Ground state of 5 logarithmic charges on the half-line x > 0 beside 1 fixed charge

5 classical unit charges move on the half-line x > 0, with the pair energy −ln|x − x′|. Each also has the energy U(x) = (1/2)x − ln|x|, from a uniform field and a charge 1 fixed at 0. Find the lowest energy E₀, and how close small clusters come to it from below.

Bounds are rounded outwards (lower ones down, upper ones up). Gaps come from the printed bounds.

With the order fixed, every term is convex, so the energy lies above its tangent plane and a stationary point is that sector's minimum. Following Stieltjes, let y = Π(x − x_i). The force on x_i from the other mobile charges is y″/(2y′), and must equal U′ = 1/2 − 1/x. So xy″ + (−x + 2)y′ vanishes at all 5 zeros of y, and is a multiple of y. The leading power fixes the factor as −5.

The operator acts as x ↦ −x + 2, x² ↦ −2x² + 6x, x³ ↦ −3x³ + 12x², x⁴ ↦ −4x⁴ + 20x³, x⁵ ↦ −5x⁵ + 30x⁴. Matching powers from the top, each coefficient is the one before times −30, −10, −4, −3/2, −2/5, so y is proportional to the Laguerre polynomial x⁵ − 30x⁴ + 300x³ − 1200x² + 1800x − 720, with zeros at 0.617, 2.113, 4.611, 8.399, 14.26.

The energy needs only symmetric functions. The discriminant Π(x_i − x_j)² is 2¹⁸·3⁸·5⁸, while |y(0)| = 2⁴·3²·5 and Σx = 30. So
E₀ = 15 − 13 ln 2 − 6 ln 3 − 5 ln 5,
which lies between −8.649777 and −8.649776.

Cluster bounds, for comparison. Averaging over all subsets of m charges, E is 20/(m(m − 1)) times the mean energy of a subset in the weaker field tU, with t = (m − 1)/4. The same equation gives a subset's minimum. The last column is the gap per pair, relative to the unit coupling.
m | t | polynomial | best positions | minimum | factor | lower bound | gap
2 | 1/4 | x² − 12x + 12 | 1.101, 10.899 | −1.403401 | 10 | −14.035 | 54%
3 | 1/2 | x³ − 18x² + 72x − 48 | 0.832, 4.589, 12.58 | −3.30129 | 10/3 | −11.005 | 24%
4 | 3/4 | 3x⁴ − 72x³ + 504x² − 1120x + 560 | 0.698, 2.876, 6.85, 13.577 | −5.72876 | 5/3 | −9.548 | 9.0%